A particle in an undecomino with one partition

· A · ·
B C D E
F G H I
J K · ·

A to K are unit squares. A wall of zero thickness stands between J and K. Bound the lowest eigenvalue λ of the continuum −∇² in the lettered region, with ψ = 0 on its walls. How much does λ rise when one square is removed?

Bounds, including those on each rise, are rounded outwards (lower ones down, upper ones up). Gaps and rises come from the printed bounds.

Enlarging the region lowers λ, so the enclosing 4×4 box gives λ ≥ π²(1/16 + 1/16) ≥ 1.233. Rounding it into a disc of the same area 11 also lowers it (Faber–Krahn), so λ ≥ 2.4048²π/11 ≥ 1.651. Along a wall-to-wall chord of length ℓ, the kinetic energy is at least π²/ℓ² per unit probability. Summed over the axis-parallel chords through a point, 1/ℓ² is 1/16 + 1/16 = 1/8 in C and G; 1/16 + 1/9 = 25/144 in B and F; 1/16 + 1/4 = 5/16 in D, E, H and I; 1/16 + 1 = 17/16 in A and K; 1/9 + 1 = 10/9 in J. So λ ≥ π²/8 ≥ 1.233.

The inscribed 4×2 rectangle BCDEFGHI gives λ ≤ 5π²/16 ≤ 3.085. A better trial state mixes the normalized ground states of three rectangles, each extended by zero: u₁ on BCDEFGHI (4×2, level 3.085), u₂ on ACGK (1×4, level 10.49) and u₃ on BFJ (1×3, level 10.97). Where they overlap, (∫uᵢuⱼ, ∫∇uᵢ·∇uⱼ) is (0.491, 0.607) for u₁u₂; (0.194, 0.334) for u₁u₃. These are rounded to the safe side, and ψ = 20u₁ + 2u₂ + u₃ has ∫ψ² ≥ 452.04 and ∫|∇ψ|² ≤ 1348.85, so λ ≤ 2.984.

Hersch's method gives each shared edge its own number p, and adds p∫ψ² over that edge to the energy on one side and −p∫ψ² on the other, which changes nothing in total. Each square then separates into intervals with these Robin coefficients at their ends (∞ at walls), and λ is at least the lowest square's level. The table gives each interval's two coefficients and its ground state, with rounded constants and coordinates measured within the square, and adds up the exact levels, each rounded down.

square | x ends: ground state | y ends: ground state | level ≥
A | (∞, ∞): sin(πx) | (−2.7, ∞): sinh(2.67(1−y)) | 9.869 − 7.153 = 2.716
B | (∞, −1): x | (0, ∞): cos(πy/2) | 2.467
C | (1, 0.5): cos(1.14x − 0.72) | (−0.1, 2.7): sin(1.09(1−y) + 0.39) | 1.291 + 1.198 = 2.489
D | (−0.5, 1): 1 + 1.00(1−x) | (0, ∞): cos(πy/2) | 2.467
E | (−1, ∞): (1−x) | (0, ∞): cos(πy/2) | 2.467
F | (∞, −0.6): sin(1.05x) | (2.7, 0): cos(1.16(1−y)) | 1.108 + 1.354 = 2.462
G | (0.6, 0.5): cos(1.00x − 0.54) | (2.7, 0.1): sin(1.23y + 0.43) | 1.004 + 1.502 = 2.506
H | (−0.5, 1): 1 + 1.00(1−x) | (∞, 0): sin(πy/2) | 2.467
I | (−1, ∞): (1−x) | (∞, 0): sin(πy/2) | 2.467
J | (∞, ∞): sin(πx) | (∞, −2.7): sinh(2.67y) | 9.869 − 7.153 = 2.716
K | (∞, ∞): sin(πx) | (∞, −2.7): sinh(2.67y) | 9.869 − 7.153 = 2.716

Hence λ ≥ 2.462, set by F. Subdividing tightens this. Each row below uses the optimal p on its grid for the lower bound, and Rayleigh–Ritz with piecewise biquadratic functions for the upper one. Graded parts grow as 1:3:5:… from both ends.

parts per side | numbers p | functions | lower | upper | gap/upper | time
1 | 13 | 27 | 2.490 | 2.732 | 8.9% | 7 ms
2 equal | 70 | 141 | 2.528 | 2.694 | 6.2% | 20 ms
4 equal | 316 | 633 | 2.589 | 2.676 | 3.3% | 40 ms
8 equal | 1336 | 2673 | 2.625 | 2.669 | 1.6% | 0.1 s
8 graded | 1336 | 2673 | 2.644 | 2.664 | 0.75% | 0.2 s
16 graded | 5488 | 10977 | 2.6562 | 2.6619 | 0.21% | 0.8 s

The certificate's 2.462 closes 80% of the gap between Faber–Krahn's 1.651 and the upper bound 2.6619.

Removing a square can only raise λ. The same method encloses the new level, here for seven of the squares, favouring the well-occupied ones, beside the (uncertified) probability that each held before. Rises are measured from [2.6562, 2.6619].

removed | probability | lower | upper | rise
A | 0.6% | 2.824 | 2.832 | 6.0% to 6.7%
B | 5.6% | 3.264 | 3.273 | 22% to 24%
C, which cuts off A | 25% | 4.659 | 4.666 | 75% to 76%
D | 15% | 3.935 | 3.956 | 47% to 49%
E | 2.5% | 2.895 | 2.908 | 8.7% to 9.5%
G, which cuts off K | 26% | 4.662 | 4.670 | 75% to 76%
H | 15% | 3.968 | 3.988 | 49% to 51%